Raising a lower bound with T1 and T2 operators, a few at a time: 5 electrons in 5 orbitals of the phenoxy radical with its C6–H11 bond stretched to 2.75 Å

The phenoxy radical (C₆H₅O, SMILES [O]c1ccccc1, with its heavy atoms numbered from the left), with its C6–H11 bond stretched from 1.08 to 2.75 Å. Bond lengths in Å: O–C2 1.24; C2–C3, C2–C7 1.45; C3–C4, C6–C7 1.37; C5–C6 1.40. We keep 5 electrons in 5 localized ROHF/6-31G orbitals of the doublet, and freeze the other 44. Filled in the mean field: 1 = π(O–C2), 2 = π(C5–C6–C7). Half filled: 3 = p(O). Empty: 4 = π*(C2–C3–C4), 5 = π*(C2–C7–C6).

Let a_p and b_p remove an up and a down electron from orbital p, and E_pq = a_p†a_q + b_p†b_q. Then H = Σ h_pq E_pq + ½ Σ (pq|rs) (E_pq E_rs − δ_qr E_ps) is defined by these rounded integrals, with h_pq = h_qp and (pq|rs) = (qp|rs) = (rs|pq). Any others are set to zero. That can drop small repulsion integrals, apart from their mean field, which we add to h. With that and the rounding, this H is only a model of the active space. Energies are in millihartree.
h11 = −1686, h22 = −1478, h33 = −1467, h44 = −1009, h55 = −1222, h12 = −58, h13 = −95, h14 = −66, h15 = −33, h23 = 76, h24 = −14, h25 = 53, h34 = 63, h45 = −27
(11|11) = 407, (11|22) = 226, (11|33) = 375, (11|44) = 320, (11|55) = 320, (22|22) = 402, (22|33) = 204, (22|44) = 225, (22|55) = 356, (33|33) = 486, (33|44) = 271, (33|55) = 271, (44|44) = 427, (44|55) = 262, (55|55) = 426
(12|12) = 16, (13|13) = 108, (14|14) = 50, (15|15) = 50, (23|23) = 21, (24|24) = 18, (25|25) = 74, (34|34) = 39, (35|35) = 40, (45|45) = 34
(11|13) = 35, (11|14) = 44, (11|15) = 44, (11|23) = −24, (11|24) = 19, (11|25) = −32, (11|34) = −31, (11|35) = −32, (11|45) = 63, (22|12) = 17, (22|13) = −45, (22|15) = −27, (22|24) = −39, (22|25) = 32, (22|35) = 45, (22|45) = −26, (33|13) = 134, (33|23) = −27, (33|24) = 16, (33|25) = −20, (33|34) = −63, (33|35) = −63, (33|45) = 47, (44|13) = −33, (44|14) = −18, (44|15) = 44, (44|24) = 36, (44|34) = 44, (44|35) = −18, (44|45) = 15, (55|12) = 39, (55|13) = −32, (55|14) = 44, (55|15) = −17, (55|23) = −35, (55|24) = −18, (55|25) = −36, (55|34) = −18, (55|35) = 43, (55|45) = 15
(12|23) = −16, (12|25) = −21, (12|35) = 16, (13|34) = −45, (13|35) = −45, (13|45) = 16, (14|15) = 23, (14|34) = −21, (14|45) = 23, (15|35) = −21, (15|45) = 24, (23|25) = 25, (24|25) = −18, (25|35) = −16, (25|45) = −18, (34|45) = −16, (35|45) = −16

E₀ is the lowest energy of this finite-basis H for 5 electrons with total spin 1/2. ⟨H⟩ is linear in the moments γ_pq = ⟨E_pq⟩ and Γ(pq|rs) = ⟨E_pq E_rs⟩ − δ_qr γ_ps, the spin-free one- and two-electron reduced density matrices (RDMs). As H is real, we can take the state to be real, with γ_pq = γ_qp and Γ(pq|rs) = Γ(rs|pq) = Γ(qp|sr). Minimizing ⟨H⟩ over all values of the moments that meet a chosen set of necessary conditions is a semidefinite program, and gives a lower bound (the variational 2-RDM method, or bootstrap).

Our operators are the excitations E_pq, the triplet excitations M_pq = √6 b_p†a_q, the singlet pairs S_pq = b_q a_p + b_p a_q, the triplet pairs T_pq = √6 a_q a_p, the hole pairs S† and T†, and c_p = √2 a_p and c†. The square roots only clear fractions. Averaging a state over all directions of its spin leaves γ and Γ unchanged, so we always do so, for trial states too. Then γ and Γ determine the averages of our operators' products, through ⟨a_p†a_q⟩ = γ_pq/2, ⟨a_p†b_r†b_s a_q⟩ = [2Γ(pq|rs) + Γ(ps|rq)]/6 and ⟨a_p†a_r†a_s a_q⟩ = [Γ(pq|rs) − Γ(ps|rq)]/6, and the same with a and b exchanged.

The N-representability conditions that we impose are:
- Sum rules, two for the number of electrons and one for the total spin: Σ γ_pp = 5, Σ_r Γ(pq|rr) = 4γ_pq and Σ Γ(pq|qp) = −4.
- The square O†O has ⟨O†O⟩ ≥ 0 for every real combination O of the operators in a chosen basis, so that their moment matrix ⟨A†B⟩ is positive semidefinite. It has a block for each type of operator, and the constant 1 counts as type E. Complete blocks give the P (S, T), Q (S†, T†) and G (E, M) conditions.

For a cubic operator O, the three-body terms cancel in the anticommutator {O†, O} = O†O + OO†, which we take as its square. So ⟨{O†, O}⟩ ≥ 0 is one more condition on the same moments (Erdahl). Cubic operators in the basis get blocks of their own, with entries ⟨{A†, B}⟩. The blocks Ec and Ma hold the products E_pq c_r (spin 1/2) and M_pq a_r (spin 3/2), and if complete they give the T2 condition. Sc and Ta hold S_pq c_r (spin 1/2) and T_pq a_r (spin 3/2), and give T1. Not all are independent, as S_pq c_r + S_qr c_p + S_rp c_q = 0. As in the T2′ condition, block Ec can also take linear operators L′ and L″, through ⟨(O + L′)†(O + L′) + (O + L″)(O + L″)†⟩ ≥ 0. We still write this as ⟨{O†, O}⟩, counting L′ and L″ among O's terms and marking them, as in c1′ and c1″.

This H is small enough to diagonalize, so we do that first. To make a trial state, we take the main kets of the exact lowest state, and optimize and round their amplitudes. This trial state, which we don't normalize, gives an upper bound. In its kets, pq creates the singlet pair a_p†b_q† + a_q†b_p†, pp creates a_p†b_p†, and a lone p creates a_p†.
ψ = 500|11 22 3⟩ − 45|11 55 3⟩ + 44|13 22 4⟩ + 25|11 22 4⟩ − 24|22 44 3⟩ − 23|22 35 1⟩ − 22|22 55 3⟩ + 20|11 33 5⟩ + 20|14 22 3⟩ − 17|22 33 1⟩ + 16|13 22 5⟩ + 14|11 45 3⟩ − 14|11 55 2⟩ + 13|11 22 5⟩ − 13|22 45 3⟩ + 12|11 33 2⟩ − 10|22 44 1⟩ − 9|11 44 3⟩ − 8|11 25 3⟩ − 8|11 33 4⟩ − 8|22 55 1⟩ − 5|11 23 4⟩ − 5|13 55 4⟩ − 4|11 35 4⟩ − 3|11 55 4⟩ − 3|13 55 2⟩ + 3|44 55 3⟩ − 2|11 25 4⟩ − 2|12 44 3⟩ − 2|13 25 4⟩ + 2|15 33 4⟩ + 2|35 44 1⟩ − |24 35 1⟩ − |24 55 3⟩ + |25 44 3⟩ + |33 44 1⟩
Its energy is U ≈ −5112.227, and its correlation energy, counted from its first ket, is 27. The orbitals hold 1.97, 1.97, 1.00, 0.02 and 0.04 electrons. By the gap we mean U minus the lower bound, and by a gain or loss a rise or fall of the lower bound. We also use E₀ to judge our progress and decide when to stop.

We start with every linear and quadratic operator in the basis. The bound is then −5119.43.

At each step we look for single operators or small groups that would rule out the current minimizer, and shortlist them, mainly by cheap estimates that use ψ. We try each candidate by solving again, and keep the one that raises the bound most per operator. Those that we show or work through are picked afterwards: the winner, and a sample that favours large gains and violations. Choices are made before rounding, and ties or very near ties are broken arbitrarily. Gains, losses and computed bounds follow from the rounded gaps, so a very small gain or loss shows as zero. Moments, matrix entries, weights and other diagnostics are each rounded from unrounded values, so they can disagree in the last digits, or show as zero when small. Numbers are computed in floating point unless they are called proved. Proved bounds are rounded outwards, and the windows between them come from the printed numbers, as do percentages. By the minimizer we mean the optimal moments, taken near their analytic centre if they aren't unique.

The dual solution is a certificate: it writes ⟨H⟩ as the bound plus nonnegative terms, such as weighted squares. A term's slack is its value in ψ, so the slacks add up to the gap and show where the bound, or ψ, falls short. In a tight certificate, an operator's square can therefore have a large weight only if the operator nearly annihilates ψ. A certificate's split into squares isn't unique, so squares that we quote in different places can come from different splits. In tables, O combines the new operators, and perhaps some already in the basis, so that its square has a negative average at the minimizer.

Step 1. The gap is 7.20. We try 22 candidates, and show 8.
Terms with most slack, taking at most one from each block: the square of E22 − 0.88 E54 + 0.67 E35 − 1.4 + … with weight 41 has 0.8; the square of S55 + 0.64 S35 − 0.36 S45 − 0.3 S25 + … with weight 51 has 0.7.
The off-diagonal moments that lower the minimizer's energy most, relative to ψ, are Γ(25|25) = −0.23 (−0.18 in ψ; coefficient 74 in ⟨H⟩, counting every term with this moment), Γ(15|15) = −0.13 (−0.08 in ψ; coefficient 50 in ⟨H⟩), Γ(13|35) = 0.140 (0.115 in ψ; coefficient −90 in ⟨H⟩) and Γ(14|14) = −0.13 (−0.09 in ψ; coefficient 50 in ⟨H⟩).
add | O | ⟨{O†, O}⟩ | in ψ | gain
E32c5 | E32c5 | −0.0065 | 0.027 | 0.02
M11a3 | M11a3 | −0.032 | 0.027 | 0.18
M11a4, M31a4, M31a5 | M31a4 + M31a5 + 0.4 M11a4 | −0.079 | 0.039 | 0.59
S12c3, S23c5 | S23c5 − 0.1 S12c3 | −0.023 | 0.014 | 0.34
S12c5 | S12c5 | −0.0077 | 0.013 | 0.04
S23c5 | S23c5 | −0.016 | 0.018 | 0.17
S23c5, S34c2 | S23c5 + 0.4 S34c2 | −0.032 | 0.0094 | 0.49
T13a4, T13a5 | T13a4 + 0.9 T13a5 | −0.086 | 0.011 | 1.76
We keep T13a4 and T13a5. Since T13a5 takes an electron from the nearly empty π*(C2–C7–C6), and its adjoint puts an electron into the nearly full π(O–C2), both nearly annihilate ψ, and its square averages to only 0.045 there. The new certificate has T13a5 in the square of T13a4 + 0.74 T13a5, with weight 55, and its cross terms with T13a5 supply 81 of the coefficient 126 of Γ(11|45) in ⟨H⟩.

Step 2. The gap is 5.44. We try 33 candidates, and show 11.
Slack in each block or other part of the certificate, leaving out any that rounds to zero: E 1.9, M 1.0, S 1.2, S† 0.8, T† 0.1, Ta 0.4.
(a) The minimizer has γ55 = 0.048 (0.037 in ψ) and Γ(22|33) = 1.952 (1.968 in ψ). For A = S23c5, B = S25c3 and C = S33c5,
⟨{A†, A}⟩ = 4 − 2γ22 − 2γ33 − 2γ55 + 2Γ(22|33) + Γ(22|55) + 2Γ(23|32) + Γ(33|55) = 0.002
⟨{A†, B}⟩ = −2 + γ22 + γ33 + γ55 − Γ(22|33) − Γ(22|55) − Γ(23|32) − Γ(25|52) + Γ(35|53) = 0.012, ⟨{B†, B}⟩ = 4 − 2γ22 − 2γ33 − 2γ55 + Γ(22|33) + 2Γ(22|55) + 2Γ(25|52) + Γ(33|55) = 0.02
⟨{A†, C}⟩ = −4γ23 + 4Γ(23|33) + 2Γ(23|55) = 0.027, ⟨{B†, C}⟩ = 2γ23 − 2Γ(23|33) − 2Γ(23|55) − 2Γ(25|53) = −0.019, ⟨{C†, C}⟩ = 8 − 8γ33 − 4γ55 + 4Γ(33|33) + 4Γ(33|55) = 0.04
So O = A − 0.6B − 0.6C has ⟨{O†, O}⟩ = −0.037, against 0.027 in ψ.
Adding S23c5, S25c3 and S33c5 gains 0.08, though none of them helps alone.
(b) The minimizer has γ55 = 0.048 (0.037 in ψ) and Γ(22|33) = 1.952 (1.968 in ψ). For A = S15c2 and B = S23c5,
⟨{A†, A}⟩ = 4 − 2γ11 − 2γ22 − 2γ55 + Γ(11|22) + 2Γ(11|55) + 2Γ(15|51) + Γ(22|55) = −0.005
⟨{A†, B}⟩ = γ13 − Γ(12|23) − Γ(13|22) − Γ(13|55) − Γ(15|53) = −0.009, ⟨{B†, B}⟩ = 4 − 2γ22 − 2γ33 − 2γ55 + 2Γ(22|33) + Γ(22|55) + 2Γ(23|32) + Γ(33|55) = 0.002
So O = A + 0.7B has ⟨{O†, O}⟩ = −0.017, against 0.0083 in ψ.
Adding S15c2 and S23c5 gains 0.14, and separately they gain 0.04 and 0.00.
(c) The minimizer has γ44 = 0.031 (0.024 in ψ) and γ55 = 0.048 (0.037 in ψ). For A = T13a4, B = T13a5 and C = T34a5,
⟨{A†, A}⟩ = 6 − 3γ11 − 3γ33 − 3γ44 + Γ(11|33) + Γ(11|44) − Γ(13|31) − Γ(14|41) + Γ(33|44) − Γ(34|43) = 0.0210
⟨{A†, B}⟩ = −3γ45 + Γ(11|45) − Γ(14|51) + Γ(33|45) − Γ(34|53) = −0.0283, ⟨{B†, B}⟩ = 6 − 3γ11 − 3γ33 − 3γ55 + Γ(11|33) + Γ(11|55) − Γ(13|31) − Γ(15|51) + Γ(33|55) − Γ(35|53) = 0.038
⟨{A†, C}⟩ = −3γ15 − Γ(13|35) − Γ(14|45) + Γ(15|33) + Γ(15|44) = −0.183, ⟨{B†, C}⟩ = 3γ14 + Γ(13|34) − Γ(14|33) − Γ(14|55) + Γ(15|54) = 0.118, ⟨{C†, C}⟩ = 6 − 3γ33 − 3γ44 − 3γ55 + Γ(33|44) + Γ(33|55) − Γ(34|43) − Γ(35|53) + Γ(44|55) − Γ(45|54) = 2.89
So O = A + 0.6B + 0.04C has ⟨{O†, O}⟩ = −0.0036, against 0.0056 in ψ.
Adding T34a5 gains 0.14.
Gains from other candidates: M53a5 → 0.03; S13c2 and S15c2 → 0.09; S15c2 and S15c3 → 0.12; S15c2 and S55c1 → 0.10; S23c5 and S33c5 → 0.04; T12a5 → 0.03; T23a5 → 0.01; T24a5 and T34a5 → 0.18.
We keep T34a5, which takes three electrons from p(O), π*(C2–C3–C4) and π*(C2–C7–C6).

Step 3. The gap is 5.30. We try 33 candidates, and show 5.
Terms with most slack: the square of S55 + 0.52 S35 − 0.42 S25 + 0.36 S44 + … with weight 53 has 0.7; the square of E22 + 0.74 E55 + 0.59 E34 − 2.64 + … with weight 48 has 0.5.
Off the diagonal, the energy is lowered most by Γ(15|15) = −0.14 (−0.08 in ψ; coefficient 50 in ⟨H⟩), Γ(25|25) = −0.208 (−0.176 in ψ; coefficient 74 in ⟨H⟩), Γ(14|14) = −0.13 (−0.09 in ψ; coefficient 50 in ⟨H⟩) and Γ(11|35) = 0.090 (0.064 in ψ; coefficient −64 in ⟨H⟩).
Gains from some candidates: M11a3 and M53a5 → 0.05; S15c2 and S23c5 → 0.13; S15c2, S44c1 and S55c1 → 0.11; S23c5, S25c3 and S33c5 → 0.05; T24a5 → 0.04.
A larger group can help where its members can't. So when progress is slow, we may also add many of a block's operators at once, and repeatedly drop those that the certificate needs least. Of the groups along the way that are small enough for one step (never over 14) and keep over 15% of the gain that the pruning starts with, we take the one that gains most per operator. Blocks that are hardly violated or lack fewer than four operators are left out. A dash means that the operators added gain too little to be worth pruning, or that pruning left no such group. In block Ec the pruning starts from only 64 of the missing operators.
block | lowest eigenvalue if complete | missing operators | gain from all | group left by pruning | its gain | per operator
Ec | −0.054 | 135 | 5.03 | E11c4, E11c5, E22c1, E22c5, E23c2, E31c3, E33c3, E51c1, E52c3, E53c2, c3′, c4″, c5″ | 0.68 | 0.052
Ma | −0.040 | 50 | 2.87 | M11a3, M13a4, M13a5, M31a3, M33a4, M33a5, M41a3, M42a5, M43a4, M43a5, M51a3, M53a4, M53a5 | 1.02 | 0.078
Sc | −0.060 | 50 | 4.44 | S11c3, S11c4, S11c5, S12c5, S14c5, S15c2, S23c5, S34c2, S35c2, S44c2, S45c2, S55c1, S55c2, S55c4 | 1.30 | 0.093
Ta | −0.013 | 7 | 0.22 | T12a3, T12a5, T14a5, T23a4, T23a5, T24a5 | 0.20 | 0.033
We keep S11c3, S11c4, S11c5, S12c5, S14c5, S15c2, S23c5, S34c2, S35c2, S44c2, S45c2, S55c1, S55c2 and S55c4.

Step 4. The gap is 4.00. We try 47 candidates, and show 9.
The minimizer has γ55 = 0.044 (0.037 in ψ) and Γ(23|55) = 0.014 (0.006 in ψ; coefficient −70 in ⟨H⟩). For A = T12a5, B = T13a5 and C = T13a4,
⟨{A†, A}⟩ = 6 − 3γ11 − 3γ22 − 3γ55 + Γ(11|22) + Γ(11|55) − Γ(12|21) − Γ(15|51) + Γ(22|55) − Γ(25|52) = 0.011
⟨{A†, B}⟩ = −3γ23 + Γ(11|23) − Γ(12|31) + Γ(23|55) − Γ(25|53) = 0.024, ⟨{B†, B}⟩ = 6 − 3γ11 − 3γ33 − 3γ55 + Γ(11|33) + Γ(11|55) − Γ(13|31) − Γ(15|51) + Γ(33|55) − Γ(35|53) = 0.029
⟨{A†, C}⟩ = Γ(23|54) − Γ(24|53) = 0.001, ⟨{B†, C}⟩ = −3γ45 + Γ(11|45) − Γ(14|51) + Γ(33|45) − Γ(34|53) = −0.022, ⟨{C†, C}⟩ = 6 − 3γ11 − 3γ33 − 3γ44 + Γ(11|33) + Γ(11|44) − Γ(13|31) − Γ(14|41) + Γ(33|44) − Γ(34|43) = 0.019
So O = A − B − 0.7C has ⟨{O†, O}⟩ = −0.031, against 0.031 in ψ.
Adding T12a5 gains 0.10.
Other candidates:
add | O | ⟨{O†, O}⟩ | in ψ | gain
M53a5 | M53a5 | −0.00082 | 0.023 | 0.00
S14c2 | S14c2 + 0.7 S15c2 − 0.3 S35c2 − 0.2 S44c2 | −0.0040 | 0.0065 | 0.02
S14c3 | S45c2 − 0.6 S15c2 − 0.6 S23c5 − 0.4 S14c3 − 0.4 S44c2 | −0.0017 | 0.0087 | 0.02
S22c5 | S12c5 + 0.3 S22c5 + 0.3 S55c2 + 0.2 S35c2 − 0.2 S44c2 + 0.2 S55c1 | −0.0027 | 0.019 | 0.21
S24c3 | S45c2 − 0.8 S23c5 − 0.4 S24c3 − 0.3 S34c2 − 0.3 S44c2 − 0.2 S55c2 | −0.0019 | 0.0048 | 0.02
S33c5 | S23c5 − 0.9 S33c5 | −0.018 | 0.035 | 0.18
S44c1 | S15c2 + 0.7 S12c5 − 0.3 S14c5 + 0.3 S55c1 − 0.2 S44c1 | −0.0012 | 0.0089 | 0.04
T12a4 | T13a4 + 0.6 T13a5 + 0.3 T12a4 + 0.03 T34a5 | −0.0034 | 0.0076 | 0.07
We keep S22c5, which takes three electrons from π(C5–C6–C7) and π*(C2–C7–C6). Since S22c5 takes an electron from the nearly empty π*(C2–C7–C6), and its adjoint puts an electron into the nearly full π(C5–C6–C7), both nearly annihilate ψ, and its square averages to only 0.079 there. The new certificate has S22c5 in the square of S12c5 + 0.73 S35c2 − 0.6 S11c4 + 0.51 S22c5 − 0.5 S23c5 + …, with weight 11, and its cross terms with S22c5 supply 39 of the coefficient 152 of γ23 in ⟨H⟩.

Step 5. The gap is 3.79. We try 45 candidates, and show 9.
Slack by part: E 1.11, M 0.50, S 0.58, S† 0.52, T† 0.06, Sc 0.80, Ta 0.22.
Off the diagonal, the energy is lowered most by Γ(14|14) = −0.126 (−0.093 in ψ; coefficient 50 in ⟨H⟩), Γ(15|15) = −0.117 (−0.084 in ψ; coefficient 50 in ⟨H⟩) and γ13 = 0.052 (0.044 in ψ; coefficient −190 in ⟨H⟩).
The minimizer has γ55 = 0.044 (0.037 in ψ) and Γ(22|55) = 0.028 (0.032 in ψ). For A = S15c2, B = S12c5, C = S34c1 and D = S55c1,
⟨{A†, A}⟩ = 4 − 2γ11 − 2γ22 − 2γ55 + Γ(11|22) + 2Γ(11|55) + 2Γ(15|51) + Γ(22|55) = 0.00292
⟨{A†, B}⟩ = −2 + γ11 + γ22 + γ55 − Γ(11|22) − Γ(11|55) − Γ(12|21) − Γ(15|51) + Γ(25|52) = −0.00021, ⟨{B†, B}⟩ = 4 − 2γ11 − 2γ22 − 2γ55 + 2Γ(11|22) + Γ(11|55) + 2Γ(12|21) + Γ(22|55) = 0.0076
⟨{A†, C}⟩ = −Γ(23|54) − Γ(24|53) = 0.0052, ⟨{B†, C}⟩ = −Γ(23|54) − Γ(24|53) = 0.0052, ⟨{C†, C}⟩ = 4 − 2γ11 − 2γ33 − 2γ44 + Γ(11|33) + Γ(11|44) + 2Γ(33|44) + 2Γ(34|43) = 0.042
⟨{A†, D}⟩ = 2γ25 + 2Γ(12|51) − 2Γ(25|55) = −0.0134, ⟨{B†, D}⟩ = 2γ25 − 2Γ(11|25) − 2Γ(12|51) − 2Γ(25|55) = −0.0189, ⟨{C†, D}⟩ = 4Γ(35|45) = 0.0028, ⟨{D†, D}⟩ = 8 − 4γ11 − 8γ55 + 4Γ(11|55) + 4Γ(55|55) = 0.139
So O = A + 0.6B − 0.2C + 0.2D has ⟨{O†, O}⟩ = −0.00080, against 0.0083 in ψ.
Adding S34c1 gains 0.04.
Other candidates:
add | O | ⟨{O†, O}⟩ | in ψ | gain
S14c2 | S14c2 + 0.4 S15c2 − 0.3 S35c2 − 0.2 S44c2 | −0.0035 | 0.0048 | 0.04
S22c4 | S45c2 + 0.5 S22c5 − 0.3 S22c4 − 0.3 S44c2 + 0.2 S34c2 − 0.1 S11c5 | −0.0052 | 0.0068 | 0.20
S24c3 | S23c5 + 0.6 S24c3 − 0.6 S45c2 + 0.5 S34c2 + 0.2 S44c2 + 0.01 S55c4 | −0.0021 | 0.0072 | 0.04
S33c5 | S23c5 − 0.9 S33c5 | −0.017 | 0.035 | 0.13
S33c5, S34c5 | S33c5 − 0.7 S23c5 + 0.1 S34c5 | −0.028 | 0.018 | 0.31
S34c5 | S14c5 + 0.3 S11c5 − 0.25 S55c1 − 0.2 S22c5 + 0.05 S34c5 − 0.02 S55c4 | −0.0015 | 0.011 | 0.06
T12a4, T12a5 | T12a5 − 0.6 T13a5 − 0.4 T12a4 | −0.012 | 0.015 | 0.11
T12a5 | T12a5 − T13a5 − 0.7 T13a4 | −0.022 | 0.031 | 0.05
We keep S22c4, which takes three electrons from π(C5–C6–C7) and π*(C2–C3–C4).

Step 6. The gap is 3.59. We try 43 candidates, and show 6.
Terms with most slack: the square of E22 + 0.91 E44 + 0.73 E55 − 3.25 + … with weight 53 has 0.40; the square of S12c5 + 0.86 S35c2 + 0.85 S22c5 − 0.8 S11c4 + … with weight 10 has 0.36; the square of M14 + 0.89 M15 − 0.17 M13 − 0.16 M25 + … with weight 42 has 0.33.
Gains from some candidates: S13c5 → 0.04; S23c4 → 0.04; S33c4 → 0.08; S33c5 → 0.14; S33c5 and S34c5 → 0.31; T12a4, T12a5 and T24a5 → 0.17.
We again add many operators at once and prune them. In block Ec the pruning starts from only 64 of the missing operators.
block | lowest eigenvalue if complete | missing operators | gain from all | group left by pruning | its gain | per operator
Ec | −0.043 | 135 | 3.32 | E11c2, E22c3, E22c5, E23c2, E23c3, E25c2, E33c2, E45c2, E53c2, E55c2, c2′, c2″ | 0.27 | 0.023
Ma | −0.029 | 50 | 1.43 | M11a3, M13a4, M13a5, M31a3, M33a4, M33a5, M41a3, M42a4, M42a5, M43a4, M43a5, M51a3, M53a4, M53a5 | 0.57 | 0.041
Sc | −0.053 | 34 | 2.73 | S11c2, S22c1, S22c3, S23c4, S25c4, S33c5, S35c1 | 1.01 | 0.14
Ta | −0.015 | 7 | 0.23 | – | – | –
We keep S33c5 and S34c5.

Step 7. The gap is 3.28. We try 40 candidates, and show 9.
The minimizer has Γ(11|55) = 0.047 (0.054 in ψ) and γ55 = 0.042 (0.037 in ψ). For A = S15c2, B = S15c3 and C = S34c5,
⟨{A†, A}⟩ = 4 − 2γ11 − 2γ22 − 2γ55 + Γ(11|22) + 2Γ(11|55) + 2Γ(15|51) + Γ(22|55) = 0.0024
⟨{A†, B}⟩ = −2γ23 + Γ(11|23) + Γ(23|55) = 0.0132, ⟨{B†, B}⟩ = 4 − 2γ11 − 2γ33 − 2γ55 + Γ(11|33) + 2Γ(11|55) + 2Γ(15|51) + Γ(33|55) = 0.032
⟨{A†, C}⟩ = −Γ(13|24) − Γ(14|23) = 0.000, ⟨{B†, C}⟩ = γ14 − Γ(13|34) − Γ(14|33) − Γ(14|55) − Γ(15|54) = −0.12, ⟨{C†, C}⟩ = 4 − 2γ33 − 2γ44 − 2γ55 + 2Γ(33|44) + Γ(33|55) + 2Γ(34|43) + Γ(44|55) = 1.97
So O = A − 0.5B − 0.03C has ⟨{O†, O}⟩ = −0.0046, against 0.0060 in ψ.
Adding S15c3 gains 0.14.
Other candidates:
add | O | ⟨{O†, O}⟩ | in ψ | gain
S13c2 | S35c2 + 0.8 S15c2 + 0.3 S55c2 − 0.2 S13c2 | −0.0050 | 0.012 | 0.08
S13c5 | S22c5 + 0.9 S13c5 − 0.7 S12c5 − 0.4 S11c5 − 0.4 S22c4 − 0.1 S34c5 | −0.022 | 0.033 | 0.17
S22c3 | S33c5 − S55c2 + 0.5 S44c2 − 0.1 S22c3 + 0.1 S34c5 | −0.015 | 0.025 | 0.13
S33c2 | S15c2 − 0.9 S33c2 + 0.9 S45c2 − 0.6 S55c2 + 0.4 S34c2 | −0.0088 | 0.010 | 0.05
S33c2, S55c3 | S33c2 − 0.7 S15c2 − 0.3 S34c2 − 0.2 S33c5 + 0.06 S55c3 | −0.0078 | 0.0085 | 0.10
S44c5 | S14c5 − 0.6 S22c5 + 0.5 S11c5 + 0.4 S22c4 − 0.34 S55c1 + 0.04 S44c5 | −0.0012 | 0.023 | 0.09
T12a5 | T13a5 − 0.8 T12a5 + 0.8 T13a4 | −0.0072 | 0.024 | 0.01
T24a5 | T13a4 + 0.6 T13a5 − 0.5 T24a5 + 0.04 T34a5 | −0.0055 | 0.0060 | 0.04
We keep S13c5, which takes three electrons from π(O–C2), p(O) and π*(C2–C7–C6). To see why S13c5 and S34c5 go together, note that (S13c5)†|13 22 4⟩ = 2 (S34c5)†|11 22 3⟩ and (S13c5)†|14 22 3⟩ = −(S34c5)†|11 22 3⟩. In ψ, |13 22 4⟩, |14 22 3⟩ and |11 22 3⟩ have amplitudes 44, 20 and 500, so they cancel in the adjoint of S13c5 − 0.14 S34c5. Its square averages to 0.048 in ψ, against 0.087 for S13c5 alone. The new certificate has S13c5 in the square of S22c5 + 0.79 S13c5 + 0.73 S15c2 − 0.35 S14c5 + …, with weight 10, and its cross terms with S13c5 supply −12 of the coefficient −62 of Γ(11|34) in ⟨H⟩.

Step 8. The gap is 3.11. We try 42 candidates, and show 4.
Gains from some candidates: S12c3 → 0.12; S14c2 → 0.05; S22c3 → 0.10; T24a5 → 0.04.
We again add many operators at once and prune them. In block Ec the pruning starts from only 64 of the missing operators.
block | lowest eigenvalue if complete | missing operators | gain from all | group left by pruning | its gain | per operator
Ec | −0.028 | 135 | 2.85 | – | – | –
Ma | −0.019 | 50 | 1.02 | M11a3, M13a4, M13a5, M24a5, M31a3, M33a4, M33a5, M41a3, M43a4, M43a5, M51a3, M53a4, M53a5 | 0.32 | 0.025
Sc | −0.031 | 31 | 2.25 | S11c2, S24c1, S33c1, S33c2, S35c1 | 0.65 | 0.13
Ta | −0.0070 | 7 | 0.14 | – | – | –
We keep S11c2, S24c1, S33c1, S33c2 and S35c1.

Step 9. The gap is 2.463. We try 34 candidates.
Terms with most slack: the square of M14 + 0.88 M15 + 0.15 M33 − 0.1 M13 + … with weight 53 has 0.35; the square of S22c5 + 0.79 S35c2 + 0.76 S12c5 − 0.71 S11c4 + … with weight 12 has 0.27; the square of E13 − 0.66 E34 − 0.64 E22 + 1.39 + … with weight 41 has 0.23.
Off the diagonal, the energy is lowered most by Γ(14|14) = −0.118 (−0.093 in ψ; coefficient 50 in ⟨H⟩), Γ(13|35) = 0.128 (0.115 in ψ; coefficient −90 in ⟨H⟩) and γ13 = 0.050 (0.044 in ψ; coefficient −190 in ⟨H⟩).
As a check, we then solve for each operator not yet in block Sc, with these gains: S12c3 → 0.098; S12c4 → 0.112; S13c2 → 0.206; S13c4 → 0.034; S14c2 → 0.112; S14c3 → 0.048; S15c3 → 0.000; S15c4 → 0.111; S22c1 → 0.123; S22c3 → 0.108; S23c1 → 0.042; S23c4 → 0.057; S24c3 → 0.057; S24c5 → 0.045; S25c1 → 0.000; S25c3 → 0.000; S25c4 → 0.045; S33c4 → 0.074; S34c1 → 0.017; S35c4 → 0.030; S44c1 → 0.055; S44c3 → 0.019; S44c5 → 0.117; S45c1 → 0.111; S45c3 → 0.030; S55c3 → 0.102.
And for each not yet in block Ta: T12a3 → 0.000; T12a4 → 0.000; T12a5 → 0.000; T14a5 → 0.002; T23a4 → 0.013; T23a5 → 0.000; T24a5 → 0.015.
The best of these is also the best of our candidates. We keep S13c2, which takes three electrons from π(O–C2), π(C5–C6–C7) and p(O). Note that S35c2|22 35 1⟩ = −2 S13c2|11 22 3⟩ and S35c2|13 22 5⟩ = S13c2|11 22 3⟩. In ψ, |22 35 1⟩, |13 22 5⟩ and |11 22 3⟩ have amplitudes −23, 16 and 500, so they cancel in S35c2 − 0.12 S13c2. Its square averages to 0.0071 in ψ, against 0.040 for S35c2 alone.

At step 2 we also tried adding many operators at once and pruning them, but got no better small group. With 28 operators added, the bound is −5114.484 and the gap is 2.257. We stop here to keep the program small.

Gains from completing one block: Ec → 1.995; Ma → 0.617; Sc → 1.398; Ta → 0.029.
Completing every cubic block would leave a gap of 0.227.

To see which of the first 8 choices still matter, we take each out of the final basis in turn:
operators | gain when added | loss if removed now
T13a4, T13a5 | 1.76 | 0.225
T34a5 | 0.14 | 0.025
S11c3, S11c4, S11c5, S12c5, S14c5, S15c2, S23c5, S34c2, S35c2, S44c2, S45c2, S55c1, S55c2, S55c4 | 1.30 | 2.88
S22c5 | 0.21 | 0.393
S22c4 | 0.20 | 0.248
S33c5, S34c5 | 0.31 | 0.416
S13c5 | 0.17 | 0.217
S11c2, S24c1, S33c1, S33c2, S35c1 | 0.65 | 0.74

The sum-of-squares certificate for the conditions that we chose, rounded to rational numbers and verified in exact arithmetic, proves E₀ ≥ −5114.485. These are some of its main squares:
weight | operator | slack
47 | S15c2 + 0.32 S35c1 − 0.31 S24c1 + 0.26 S13c5 + … | 0.12
22 | S14c5 − 0.58 S45c2 − 0.53 S22c5 − 0.42 S34c2 + … | 0.16
17 | S12c5 + 0.5 S24c1 − 0.49 S11c4 + 0.45 S55c2 + … | 0.11
14 | S23c5 − 0.74 S35c2 + 0.65 S11c4 − 0.44 S55c2 + … | 0.14
11 | S55c2 − 0.91 S45c2 − 0.57 S22c5 + 0.53 S11c4 + … | 0.09
5.6 | S22c5 + 0.77 S13c5 − 0.73 S11c4 − 0.73 S34c2 + … | 0.11

With the trial state, we have proved −5114.485 ≤ E₀ ≤ −5112.226, a window of 2.259, or 8.4% of ψ's correlation energy. Our earlier diagonalization gave E₀ ≈ −5112.358, so the lower bound is off by 2.127 and the upper by 0.132.